A moment hierarchy for Mn₂₄ as a hexagonal orthobicupola

All 24 sites are Mn²⁺ (s = 5/2). H = Σ J Sᵢ·Sⱼ over 48 bonds (model values, cm⁻¹):
J = 2 on the path 1–2–…–12, the path 13–14–…–18, the path 19–20–…–24, 1–12, 1–13, 1–19, 2–13, 2–19, 3–14, 3–20, 4–14, 4–20, 5–15, 5–21, 6–15, 6–21, 7–16, 7–22, 8–16, 8–22, 9–17, 9–23, 10–17, 10–23, 11–18, 11–24, 12–18, 12–24, 13–18, 19–24
It has 4.7×10¹⁸ states and 24 site symmetries. Enclose its ground-state energy E₀.

Bounds are rounded outwards (lower ones down, upper ones up). Gaps and percentages come from the printed bounds.

Luttinger–Tisza. As a matrix, J + diag(μ) ⪰ 0 for μ = 4 on {1…12} and 8 on {13…24}. Then H + ½Σ μSᵢ² is a sum of squares, and E₀ ≥ −½Σ μ s(s+1) = −½(12×4×8.75 + 12×8×8.75) ≥ −630.00. With s² instead, unentangled states have ⟨H⟩ ≥ −450.00.

Or split H into solvable pieces and their symmetry images, and add up the minima. S(A) sums the spins on the sites A:
  S₁₃·S(1,2,14,18) ≥ −(5/2)×(10 + 1) = −27.5 [12 images]
  0.5 S(1,2,13)² ≥ 0.5×(1/2)×(3/2) = 0.375 [12 images]
  2 S₁·S₁₂ ≥ −2×(5/2)×(5/2 + 1) = −17.5; likewise S₂·S₃, S₄·S₅, S₆·S₇, S₈·S₉ and S₁₀·S₁₁
Pairs in several pieces get their full J: 2×1 = 2 on 1–2, 1–13, 13–14 (and pairs equivalent by symmetry). Subtract the squares' s(s+1) terms, 18×8.75 = 157.5. So E₀ ≥ −12×27.5 + 12×0.375 − 6×17.5 − 157.5 = −588. Luttinger–Tisza's optimum would make S₁₃·S(1,2,14,18) ≈ −35.0, below its minimum.

Matrix-product states of spin 0 keeping 10, 30, 100 and 300 multiplets (180 s) certify E₀ ≤ −485.67, −494.45, −497.60 and −498.14. From below, minimize ⟨H⟩ over moments that obey ⟨O†O⟩ ≥ 0 for O in a growing span of operators, and two commutator conditions that any ground state meets. Quadratics are Sᵢ·Sⱼ, Sᵢ×Sⱼ and the symmetric traceless tensors SᵢᵃSⱼᵇ (also with i = j). Gaps are relative to the best trial energy, −498.14:
  the identity and the 24 spins, which is Luttinger–Tisza with the best μ (22 moments, <0.1 s): E₀ ≥ −630.00, gap 26%
  + quadratics on the 48 bonds (270 moments, 0.2 s): E₀ ≥ −502.50, gap 0.88%
  + quadratics on 126 pairs within distance 2 (1024 moments, 3 s): E₀ ≥ −501.05, gap 0.58%
  + quadratics on all 276 pairs (1858 moments, 19 s): E₀ ≥ −499.98, gap 0.37%
  + ⟨[H, Sᵢ·Sⱼ×Sₖ]⟩ = 0 (1858 moments, 20 s): E₀ ≥ −499.89, gap 0.35%
  + ⟨[O†, [H, O]]⟩ ≥ 0 (1858 moments, 57 s): E₀ ≥ −499.61, gap 0.30%
So −20.818 ≤ E₀/24 ≤ −20.755. Entanglement gains at least −450 + 498.14 = 48.14 cm⁻¹, and the enclosure's width, 1.47, is 3.1% of that.

The quadratics gain 130.02 in reaching −499.98. That bound falls to −510.51 (8% of the gain lost) without Sᵢ·Sⱼ, falls to −588.48 (68% of the gain lost) without Sᵢ×Sⱼ and barely changes without the tensors.

Uncertified mean ⟨Sᵢ·Sⱼ⟩ in the last relaxation (trial state in brackets), for 132 of the 276 pairs:
  distance 1: 4.60 (5.13) on 6 pairs like 1–2, −7.50 (−7.46) on 6 pairs like 1–12, −6.39 (−6.52) on 24 pairs like 1–13, −6.58 (−6.56) on 12 pairs like 13–14
  distance 2: −4.31 (−4.80) on 12 pairs like 1–3, 5.33 (5.45) on 24 pairs like 1–14, 5.70 (5.81) on 24 pairs like 1–18
  distance 3: −5.30 (−5.31) on 6 pairs like 1–4
  distance 4: 5.04 (5.11) on 12 pairs like 1–5
  distance 5: −4.48 (−4.89) on 6 pairs like 1–7
The pieces' gap of 18% arises as the trial state's unrounded correlations give S₁₃·S(1,2,14,18) ≈ −26.1 against −27.5, 0.5 S(1,2,13)² ≈ 5.2 against 0.375 and 2 S₁·S₁₂ ≈ −14.9 against −17.5.

With ⟨H⟩ at most the trial energy, quadratics and commutators certify that in any ground state ⟨Sᵢ·Sⱼ⟩, averaged over the 6 pairs like 1–2, is in [3.43, 5.47], out of [−8.75, 6.25]. Likewise S(S+1) ≤ 5.4, so the total spin is at most 1.